Bosons at fillings 1, 3/2 and 10 of the n = 1 Landau level, with bare Coulomb repulsion

Spinless bosons on the infinite plane are confined to the n = 1 Landau level, with ν particles per flux quantum. Lengths are in magnetic lengths. The pair potential is v(r) = 1/r, with transform v̂(k) = 2π/k. The level's form factor is F = 1 − (1/2)x, with x = k². We bound ε, the least interaction energy per particle less the uniform mean field, in this projected model.

Bounds are rounded outwards: lower ones and their terms down, and upper ones (the trial states' energies) up. Gaps and percentages come from the printed numbers.

The guiding centres Rⱼ have a structure factor s = ⟨|Σⱼ exp(ik·Rⱼ)|²⟩/N ≥ 0, averaged over angles and without the mean density's peak. Write x = k² and [f] = ∫s f exp(−x/2) dx. A particle has on average aₘ = 2ν − 2(−1)ᵐ + [Lₘ] ≥ 0 partners of relative angular momentum m, with Laguerre's Lₘ(x). The statistics make aₘ = 0 for odd m. With U = (1 − (1/2)x)²/(2√x), ε = ε₀ + [U]/2, where ε₀ = −½∫U exp(−x/2) dx = −0.4700, rounded down. Since s ≥ 0, any W ≤ U has [W] ≤ [U]. A certificate is a W whose moment the constraints bound from below. Interval arithmetic proves each inequality for all x > 0.

ν = 1.
W = −0.051L₁ + 0.069L₂ + 0.004L₃ = 0.022 − 0.099x + 0.081x²/2 − 0.004x³/6 ≤ U

x | 0.5 | 1 | 2 | 2.8 | 4 | 7 | 10 | 17.2
U | 0.3977 | 0.1250 | 0 | 0.0478 | 0.2500 | 1.181 | 2.530 | 6.964
W | −0.0175 | −0.0372 | −0.0193 | 0.0477 | 0.2313 | 1.085 | 2.415 | 6.908

So [W] = 0.232 − 0.044ν + 0.069a₂, and ε ≥ −0.4700 + 0.0940 = −0.3760.

ν = 3/2.
W = −0.049L₁ + 0.065L₂ + 0.003L₃ = 0.019 − 0.09x + 0.074x²/2 − 0.003x³/6 ≤ U

x | 0.5 | 1 | 2 | 2.7 | 4 | 7 | 10 | 15
U | 0.3977 | 0.1250 | 0 | 0.0373 | 0.2500 | 1.181 | 2.530 | 5.454
W | −0.0168 | −0.0345 | −0.0170 | 0.0359 | 0.2190 | 1.031 | 2.319 | 5.307

So [W] = 0.222 − 0.038ν + 0.065a₂, and ε ≥ −0.4700 + 0.0825 = −0.3875.

ν = 10.
W = −0.011L₁ + 0.018L₂ − 0.016L₃ + 0.002L₅ = −0.007 + 0.013x − 0.01x²/2 − 0.004x³/6 + 0.01x⁴/24 − 0.002x⁵/120 ≤ U

x | 0.5 | 1 | 2 | 4 | 7 | 10 | 16.7
U | 0.3977 | 0.1250 | 0 | 0.2500 | 1.181 | 2.530 | 6.610
W | −0.0018 | 0.0007 | −0.0002 | 0.0119 | 0.3306 | 1.456 | 6.470

So [W] = 0.086 + 0.014ν + 0.018a₂, and ε ≥ −0.4700 + 0.1130 = −0.3570.

From above, a condensate with one vortex in each cell of area 2π has ε = νΣU(G²) exp(−G²/2), over nonzero reciprocal vectors. The triangular lattice's first shells, of six each, have G² = 4π/√3 times 1, 3 and 4, where U = 1.282, 10.47 and 16.94. The table sums all shells, unrounded, and its rectangular lattice is the best of 93 shapes tried.

State | ν = 1 | ν = 3/2 | ν = 10
triangular vortex lattice | 0.206 | 0.309 | 2.057
square vortex lattice | 0.188 | 0.282 | 1.878
rectangular vortex lattice, sides 1 : √7 | 0.053 | 0.080 | 0.528

Optimized lower bounds follow, first from the pair constraints up to a given m, and last with one group of them left out.

Constraints | ν = 1 | ν = 3/2 | ν = 10 | Time
s ≥ 0 alone | −0.470 | −0.470 | −0.470 | –
m ≤ 1 | −0.470 | −0.470 | −0.470 | 0.04 s
m ≤ 3 | −0.376 | −0.386 | −0.442 | 0.08 s
m ≤ 5 | −0.375 | −0.383 | −0.353 | 0.08 s
m ≤ 7 | −0.375 | −0.383 | −0.353 | 0.08 s
m ≤ 11 | −0.374 | −0.380 | −0.340 | 0.08 s
m ≤ 15 | −0.374 | −0.380 | −0.340 | 0.1 s
m ≤ 19 | −0.374 | −0.380 | −0.340 | 0.1 s
m ≤ 19 without the statistics' zeros | −0.470 | −0.470 | −0.470 | –
m ≤ 19 without aₘ ≥ 0 | −0.451 | −0.446 | −0.364 | –

With gaps relative to |ε₀|:
At ν = 1, −0.374 ≤ ε ≤ 0.053 (91%).
At ν = 3/2, −0.380 ≤ ε ≤ 0.080 (98%).
At ν = 10, −0.340 ≤ ε ≤ 0.528 (185%).

The first amplitudes at the relaxations' optima are uncertified, and 0 means under 0.0005.

m | 0 | 2 | 4 | 6
pseudopotential Vₘ | 0.609 | 0.450 | 0.264 | 0.210
ν = 1: aₘ with pair constraints | 2.29 | 0 | 9.99 | 4.76
in the best trial state | 3.26 | 2.02 | 5.52 | 7.21
ν = 3/2: aₘ with pair constraints | 4.29 | 0 | 12.75 | 8.80
in the best trial state | 4.88 | 3.02 | 8.27 | 10.82
ν = 10: aₘ with pair constraints | 40.10 | 0 | 53.48 | 69.97
in the best trial state | 32.56 | 20.17 | 55.16 | 72.12